An off-centre donor in a flat parabolic dot

The confinement has ω_x = 4 and ω_y = 4. In effective atomic units and without spin, H = ½p² + 8(x − 3)² + 8y² − 1/r. Enclose E, the lowest level with odd parity under y → −y, in the 2D continuum.

Bounds, including intermediate ones, are rounded outwards (lower ones down, upper ones up). Gaps and percentages come from the printed numbers.

Expanded, H = H₀ − 1/r with H₀ = ½p² + 8r² − 48x + 72. Its normal modes have Ω = 4 along x; Ω = 4 along y, with one quantum of 4 for the odd parity. So its spectrum in the sector starts at E₀ = 8.

Dropping the harmonic terms leaves the Coulomb level n = 3/2, so E ≥ −2/9. Giving 0.11p² to the attraction puts its level n = 3/2 at −(2/9)/0.22. Then H₀ − 0.11p² starts at 8·√0.78 ≥ 7.0654. Together, E ≥ 6.0552. From above, the trial function r e^(−λr) with n, abs(m) = 3/2, 1 has ⟨H⟩ = 0.5λ² − (2/3)λ + 72 + 40/λ², and λ = 3.2 gives E ≤ 78.8930.

To prove E ≥ ε, show that H − ε has no negative eigenvalue. For a share t of the kinetic energy, write H − ε = [t(p² + λ²)/2 − 1/r] + W. The bracket is diagonal in the Sturmians, which are Coulomb functions with the common exponent λ and ⟨1/r⟩ = 1. Its entries are tλn − 1, with n = radial nodes + |m| + ½, so only the first few are negative. If W ≥ 0, then W ≥ WP(PWP)⁻¹PW for any projector P (Aronszajn), and with P on a few Sturmians that leaves a finite matrix. For one function φ, with w = ⟨s, Wφ⟩ on each Sturmian s, the determinant changes sign, so that one negative eigenvalue is lifted, if ⟨φ, Wφ⟩ + Σw²/(tλn − 1) < 0. Sturmians left out of a table have w = 0.

Take t = 0.13, λ = 3.5 and ε = 6.6. Then H₀ − 0.065p² starts at 8·√0.87 ≥ 7.4619. That is at least ε + tλ²/2 = 7.39625, so W ≥ 0. For the single Sturmian φ with n, abs(m) = 3/2, 1,
  Wφ = [4.5675/r + 59.275 + 8r² − 48x]φ.
The table has each operator's element between s and φ at λ = 1. By scaling, w is their sum with the weights 59.275/3.5 ≈ 16.936, 8/3.5³ ≈ 0.18659 and −48/3.5² ≈ −3.9184, plus 4.5675 for s = φ.
s (n, abs(m)) | overlap | r² | x | w | tλn − 1 | w²/(tλn − 1)
3/2, 1 | 3/2 | 15/2 | 0 | 31.37 | −0.3175 | −3099
5/2, 1 | −√3/2 | −15√3/2 | 0 | −17.09 | 0.1375 | 2124
5/2, 2 | 0 | 0 | 5√3/4 | −8.484 | 0.1375 | 523.5
7/2, 1 | 0 | 15√6/4 | 0 | 1.714 | 0.5925 | 4.958
7/2, 2 | 0 | 0 | −√15/4 | 3.794 | 0.5925 | 24.29
9/2, 1 | 0 | −3√10/4 | 0 | −0.4425 | 1.0475 | 0.19
The last column and ⟨φ, Wφ⟩ = 31.37 add up to −390 < 0. That lifts the bracket's only negative entry, so E ≥ 6.6.

Now P takes all Sturmians with n ≤ N. The upper bound is Rayleigh–Ritz's in the same shells, with its own λ, and both are checked in interval arithmetic.
N | functions | λ | t | lower | upper | gap/binding | seconds, given λ
3/2 | 1 | 3.5 | 0.13 | 6.6 | 79 | 220 | 0.03
5/2 | 3 | 3.5 | 0.095 | 7.0 | 58 | 150 | 0.03
7/2 | 6 | 3.5 | 0.075 | 7.2 | 41 | 100 | 0.03
11/2 | 15 | 3.5 | 0.051 | 7.4 | 23 | 47 | 0.03
15/2 | 28 | 4 | 0.034 | 7.59 | 14.9 | 22 | 0.04
21/2 | 55 | 5 | 0.0215 | 7.64 | 10.1 | 7.4 | 0.06
29/2 | 105 | 5 | 0.0203 | 7.664 | 8.08 | 1.3 | 0.1
41/2 | 210 | 6 | 0.0151 | 7.6675 | 7.680 | 0.038 | 0.2
57/2 | 406 | 6 | 0.01506 | 7.66845 | 7.668639 | 5.7e-4 | 1
73/2 | 666 | 5 | 0.02006 | 7.668603 | 7.668626 | 6.9e-5 | 6
The binding energy obeys 0.331374 ≤ E₀ − E ≤ 0.331397, and relative gaps use its lower end. The earlier lower bounds fall short of the best upper one by 2380% (free atom), 487% (shared kinetic energy) and 322% (one-function projection).

Keeping only the lowest angular momenta, at N = 41/2 and the same λ, with t searched afresh:
max abs(m) | its weight in ψ at N = 73/2 (uncertified) | lower | upper
1 | 0.0103 | 6.5 | 79
2 | 0.0377 | 6.9 | 56
3 | 0.0736 | 7.1 | 39
4 | 0.1072 | 7.3 | 28
5 | 0.1297 | 7.4 | 21

The best Ritz function's moments (uncertified), with the first trial's in brackets, are ⟨1/r⟩ ≈ 0.332 (2.13), ⟨x²⟩ ≈ 9.08 (0.122), ⟨y²⟩ ≈ 0.375 (0.366) and ⟨x⟩ ≈ 2.99 (0).

Varying a factor on the confining frequencies:
factor | E₀ | binding at least | at most
0.3 | 2.4 | 0.32953 | 0.32954
0.7 | 5.6 | 0.33074 | 0.33078
1 | 8 | 0.33137 | 0.33140
1.4 | 11.2 | 0.33120 | 0.33190

The sector's lowest level of H + gx is concave in g, and its slope is the mean ⟨x⟩. So the chords between lower bounds at ±g and E ≤ 7.668626 enclose that mean.
g | lower at g | lower at −g | mean ≥ | ≤
10 | 34.457730 | −25.403820 | 2.67 | 3.31
1 | 10.630397 | 4.643821 | 2.961 | 3.025
0.1 | 7.967627 | 7.368952 | 2.9900 | 2.9968